Traces of powers of H for an Ising–XXZ model on a triangle with a tail

Each site has a spin ½ with Pauli matrices X, Y, Z, and a string is a product of these. From symmetries and four moments of the spectrum, bound the lowest eigenvalue E₀ of
  (a) H = Z₁Z₂ + 2Z₁Z₃ + 2Z₂Z₃ + Z₃Z₄ + X₁X₃ + Y₁Y₃
  (b) H = −Z₁Z₂ − Z₁Z₃ − Z₂Z₃ − Z₃Z₄ + 2X₂X₃ + 2Y₂Y₃
  (c) H = −Z₁Z₂ − Z₁Z₃ − Z₂Z₃ − Z₃Z₄ + X₁X₃ + Y₁Y₃

Bounds are rounded outwards (lower ones down, upper ones up). Percentages come from the rounded numbers as printed.

(a) Let τ be the trace divided by 16, which picks out the constant term. Then τ(H) = 0 and τ(H²) = 1 + 4 + 4 + 1 + 1 + 1 = 12. The commuting pairs give
  2(Z₁Z₂)(2Z₁Z₃) = 4Z₂Z₃
  2(Z₁Z₂)(2Z₂Z₃) = 4Z₁Z₃
  2(Z₁Z₂)(Z₃Z₄) = 2Z₁Z₂Z₃Z₄
  2(2Z₁Z₃)(2Z₂Z₃) = 8Z₁Z₂
  2(2Z₁Z₃)(Z₃Z₄) = 4Z₁Z₄
  2(2Z₁Z₃)(X₁X₃) = −4Y₁Y₃
  2(2Z₁Z₃)(Y₁Y₃) = −4X₁X₃
  2(2Z₂Z₃)(Z₃Z₄) = 4Z₂Z₄
  2(X₁X₃)(Y₁Y₃) = −2Z₁Z₃
so H² = 12 + 4Z₂Z₃ + 2Z₁Z₃ + 2Z₁Z₂Z₃Z₄ + 8Z₁Z₂ + 4Z₁Z₄ − 4Y₁Y₃ − 4X₁X₃ + 4Z₂Z₄. Pairing equal strings, τ(H³) = 8 + 2·2 + 2·4 − 4 − 4 = 12 and τ(H⁴) = 12² + 4² + 2² + 2² + 8² + 4² + 4² + 4² + 4² = 296.

By Samuelson's inequality, a value taken by a fraction w of a list is within √(variance·(1/w − 1)) of its mean. With w = 1/16, E₀ ≥ −√(12·15) = −6√5 ≥ −13.4165. But Z₂ and X₁X₂X₃X₄ commute with H and anticommute with each other, so every level is at least double. Then w = 1/8 and E₀ ≥ −2√21 ≥ −9.1652.

The same inequality holds for the spectrum of (H − 2)². For (H − a)², the mean is τ(H²) + a² and the variance is τ(H⁴) − τ(H²)² − 4aτ(H³) + 4a²τ(H²). Here the mean is 12 + 4 = 16 and the variance is 296 − 144 − 96 + 192 = 248. So (E₀ − 2)² ≤ 16 + √(248·7) = 16 + 2√434, and E₀ ≥ −5.5938.

The best mixed state proportional to (H − b)² has as its energy the lower root of τ(H²)x² − τ(H³)x − τ(H²)². From 12x² − 12x − 144 = 0, E₀ ≤ −3. To do better, take these blocks side by side (unnormalized, with Z = 1 on ↑):
  5|↑↑↓⟩ − 2|↓↑↑⟩ on sites 1, 2 and 3, with ⟨Z₃⟩ = ⟨Z₂Z₃⟩ = −21/29, ⟨X₁X₃⟩ = ⟨Y₁Y₃⟩ = −20/29, ⟨Z₁Z₂⟩ = 21/29, ⟨Z₁Z₃⟩ = −1
  |↑⟩ on site 4, with ⟨Z₄⟩ = 1
A term's mean is the product of its parts' means in the blocks. This gives ⟨H⟩ = 21/29 + 2·(−1) + 2·(−21/29) − 21/29 − 20/29 − 20/29 = −140/29 ≤ −4.8275.

Hence −5.5938 ≤ E₀ ≤ −4.8275, a gap of 16% of the trial energy's depth below the spectrum's mean (at 0). Numerically (uncertified) E₀ ≈ −4.8284, so the lower bound has over 99% of the slack.

(b) Here τ(H²) = 1 + 1 + 1 + 1 + 4 + 4 = 12. The commuting pairs give
  2(−Z₁Z₂)(−Z₁Z₃) = 2Z₂Z₃
  2(−Z₁Z₂)(−Z₂Z₃) = 2Z₁Z₃
  2(−Z₁Z₂)(−Z₃Z₄) = 2Z₁Z₂Z₃Z₄
  2(−Z₁Z₃)(−Z₂Z₃) = 2Z₁Z₂
  2(−Z₁Z₃)(−Z₃Z₄) = 2Z₁Z₄
  2(−Z₂Z₃)(−Z₃Z₄) = 2Z₂Z₄
  2(−Z₂Z₃)(2X₂X₃) = 4Y₂Y₃
  2(−Z₂Z₃)(2Y₂Y₃) = 4X₂X₃
  2(2X₂X₃)(2Y₂Y₃) = −8Z₂Z₃
so H² = 12 − 6Z₂Z₃ + 2Z₁Z₃ + 2Z₁Z₂Z₃Z₄ + 2Z₁Z₂ + 2Z₁Z₄ + 2Z₂Z₄ + 4Y₂Y₃ + 4X₂X₃. Pairing equal strings, τ(H³) = −2 − 2 + 6 + 2·4 + 2·4 = 18 and τ(H⁴) = 12² + 6² + 2² + 2² + 2² + 2² + 2² + 4² + 4² = 232.

With w = 1/16, E₀ ≥ −√(12·15) = −6√5 ≥ −13.4165. But Z₁ and X₁X₂X₃X₄ commute with H and anticommute with each other, so every level is at least double. Then w = 1/8 and E₀ ≥ −2√21 ≥ −9.1652.

The same inequality holds for the spectrum of (H − 3/2)². Here the mean is 12 + 9/4 = 57/4 and the variance is 232 − 144 − 108 + 108 = 88. So (E₀ − 3/2)² ≤ 57/4 + √(88·7) = 57/4 + 2√154, and E₀ ≥ −4.7506.

From 12x² − 18x − 144 = 0, E₀ ≤ −2.7943. To do better, take these blocks side by side:
  |↑↑↑⟩ on sites 1, 2 and 3, with ⟨Z₃⟩ = ⟨Z₁Z₂⟩ = ⟨Z₁Z₃⟩ = ⟨Z₂Z₃⟩ = 1, ⟨X₂X₃⟩ = ⟨Y₂Y₃⟩ = 0
  |↑⟩ on site 4, with ⟨Z₄⟩ = 1
This gives ⟨H⟩ = −1 − 1 − 1 − 1 = −4.

Hence −4.7506 ≤ E₀ ≤ −4, a gap of 19% of the trial energy's depth below the spectrum's mean (at 0). Numerically E₀ ≈ −4.0000, so the lower bound has all of the slack.

(c) Here τ(H²) = 1 + 1 + 1 + 1 + 1 + 1 = 6. The commuting pairs give
  2(−Z₁Z₂)(−Z₁Z₃) = 2Z₂Z₃
  2(−Z₁Z₂)(−Z₂Z₃) = 2Z₁Z₃
  2(−Z₁Z₂)(−Z₃Z₄) = 2Z₁Z₂Z₃Z₄
  2(−Z₁Z₃)(−Z₂Z₃) = 2Z₁Z₂
  2(−Z₁Z₃)(−Z₃Z₄) = 2Z₁Z₄
  2(−Z₁Z₃)(X₁X₃) = 2Y₁Y₃
  2(−Z₁Z₃)(Y₁Y₃) = 2X₁X₃
  2(−Z₂Z₃)(−Z₃Z₄) = 2Z₂Z₄
  2(X₁X₃)(Y₁Y₃) = −2Z₁Z₃
so H² = 6 + 2Z₂Z₃ + 2Z₁Z₂Z₃Z₄ + 2Z₁Z₂ + 2Z₁Z₄ + 2Y₁Y₃ + 2X₁X₃ + 2Z₂Z₄. Pairing equal strings, τ(H³) = −2 − 2 + 2 + 2 = 0 and τ(H⁴) = 6² + 2² + 2² + 2² + 2² + 2² + 2² + 2² = 64.

With w = 1/16, E₀ ≥ −√(6·15) = −3√10 ≥ −9.4869. But Z₂ and X₁X₂X₃X₄ commute with H and anticommute with each other, so every level is at least double. Then w = 1/8 and E₀ ≥ −√42 ≥ −6.4808.

The same inequality holds for the spectrum of (H − 1)². Here the mean is 6 + 1 = 7 and the variance is 64 − 36 + 24 = 52. So (E₀ − 1)² ≤ 7 + √(52·7) = 7 + 2√91, and E₀ ≥ −4.1068.

From 6x² − 36 = 0, E₀ ≤ −√6 ≤ −2.4494. To do better, take the uniform mixture with Z₁Z₂ = Z₁Z₃ = Z₃Z₄ = 1. Only products of the fixed strings have nonzero means, so ⟨Z₂Z₃⟩ = 1, ⟨X₁X₃⟩ = ⟨Y₁Y₃⟩ = 0. This gives ⟨H⟩ = −1 − 1 − 1 − 1 = −4.

Hence −4.1068 ≤ E₀ ≤ −4, a gap of 2.7% of the trial energy's depth below the spectrum's mean (at 0). Numerically E₀ ≈ −4.0000, so the lower bound has all of the slack.